Consistent marginals for a spin-½ chain with XZX, YY and X terms

Each site n ∈ ℤ has a spin ½, with Pauli matrices Xₙ, Yₙ, Zₙ, and

H = Σₙ [XₙZₙ₊₁Xₙ₊₂ + 0.5 YₙYₙ₊₁ + 2 Xₙ].

Bound the ground-state energy per site, e, by requiring a cluster's density matrix to look translation invariant.

Gaps and percentages come from the printed, rounded numbers.

On sites 1, 2, 3, sharing each term equally among its copies gives

K = X₁Z₂X₃ + (1/4) (Y₁Y₂ + Y₂Y₃) + (2/3) (X₁ + X₂ + X₃),

whose translates add up to H. The lowest of the 8 levels of K is −2.60912. So e ≥ −2.6092 (bounds are verified and rounded outwards). Averaged over translations, the true state has the same reduced density matrix (marginal) on sites 1, 2 and on 2, 3, and minimizing ⟨K⟩ under that condition raises the bound to −2.1865. To see what matters, each row below requires one more operator to have the same mean on all its copies in the cluster. Each was picked for its gain and simplicity, from up to 13 tried at that step.

operator | copies' means in the previous optimal density matrix | e ≥ | part of the full gain so far
Zₙ | 0.10, −0.76, 0.10 | −2.1872 | 99.8%

The multipliers of these conditions add terms that cancel between translates. Rounded, they give the certificate

K′ = X₁Z₂X₃ + 0.25 Y₁Y₂ + 0.25 Y₂Y₃ + 0.5 X₁ + X₂ + 0.5 X₃ + 0.25 Z₁ − 0.5 Z₂ + 0.25 Z₃.

The lowest of the 8 levels of K′ is −2.1871. So e ≥ −2.1871. This beats the last row, because rounding has also made the shares of Xₙ unequal. The full −2.1865 uses all the conditions, in a separate certificate.

On sites 1…4, equal shares give −2.3754, and equal marginals on 1, 2, 3 and on 2, 3, 4 give −2.18557.

operator | copies' means in the previous optimal density matrix | e ≥ | part of the full gain so far
Zₙ | 0.09, −0.50, −0.50, 0.09 | −2.1968 | 94%
YₙYₙ₊₁ | 0.01, 0.20, 0.01 | −2.1878 | 99%

Rounded, the multipliers of these conditions give

K″ = 0.5 X₁Z₂X₃ + 0.5 X₂Z₃X₄ + 0.1 Y₁Y₂ + 0.3 Y₂Y₃ + 0.1 Y₃Y₄ + 0.5 X₁ + 0.5 X₂ + 0.5 X₃ + 0.5 X₄ + 0.2 Z₁ − 0.2 Z₂ − 0.2 Z₃ + 0.2 Z₄.

The lowest of the 16 levels of K″ is −2.18912. So e ≥ −2.1892. The last row's −2.1878 uses the multipliers before rounding, and the full −2.18557 uses all the conditions, in separate certificates.

Matrix-product states of bond dimension χ give e ≤ −2.18484 (χ = 2) and −2.185364 (χ = 4 to 32). The best product state found has −2.182102, so the correlation energy is about 0.003262. The table's three lower bounds impose no condition, equal means for the terms of H, and equal marginals. The gap from the third to −2.185364 is given relative to the correlation energy.

cluster | states | no condition | terms of H | marginals | gap | time
1, 2, 3 | 8 | −2.6092 | −2.393 | −2.1865 | 35% | 0.3 s
1…4 | 16 | −2.3754 | −2.226 | −2.18557 | 6.3% | 0.01 s
1…5 | 32 | −2.324 | −2.198 | −2.185384 | 0.61% | 0.02 s
1…6 | 64 | −2.287 | −2.19171 | −2.185384 | 0.61% | 0.1 s
1…7 | 128 | −2.267 | −2.1889 | −2.185366 | 0.061% | 3 s

Hence −2.185366 ≤ e ≤ −2.185364. The lower bound comes from the marginals on sites 1…7, by a separate certificate that is not printed. On sites 1…7, operators outside H close 99.9% of the gap left at −2.1889.

uncertified mean | optimum on 3 spins | on 7 | trial state
XₙZₙ₊₁Xₙ₊₂ | −0.334 | −0.329 | −0.329
YₙYₙ₊₁ | 0.034 | 0.037 | 0.037
Xₙ | −0.935 | −0.937 | −0.937
Zₙ | −0.341 | −0.339 | −0.339

With coefficient g on O = Xₙ, equal marginals within sites 1…6 and freshly optimized trial states with χ ≤ 16 give:

g | e ≥ | e ≤ | product state | gap | ⟨O⟩ at the optimum | in the trial state
0.5 | −1.160 | −1.116 | −0.816 | 15% | −0.172 | −0.225
1 | −1.3280 | −1.3219 | −1.2534 | 8.9% | −0.598 | −0.644
2 | −2.185384 | −2.185364 | −2.182102 | 0.61% | −0.937 | −0.937
3 | −3.139517 | −3.139516 | −3.139261 | 0.39% | −0.966 | −0.966
4 | −4.112165 | −4.112164 | −4.111551 | 0.16% | −0.978 | −0.978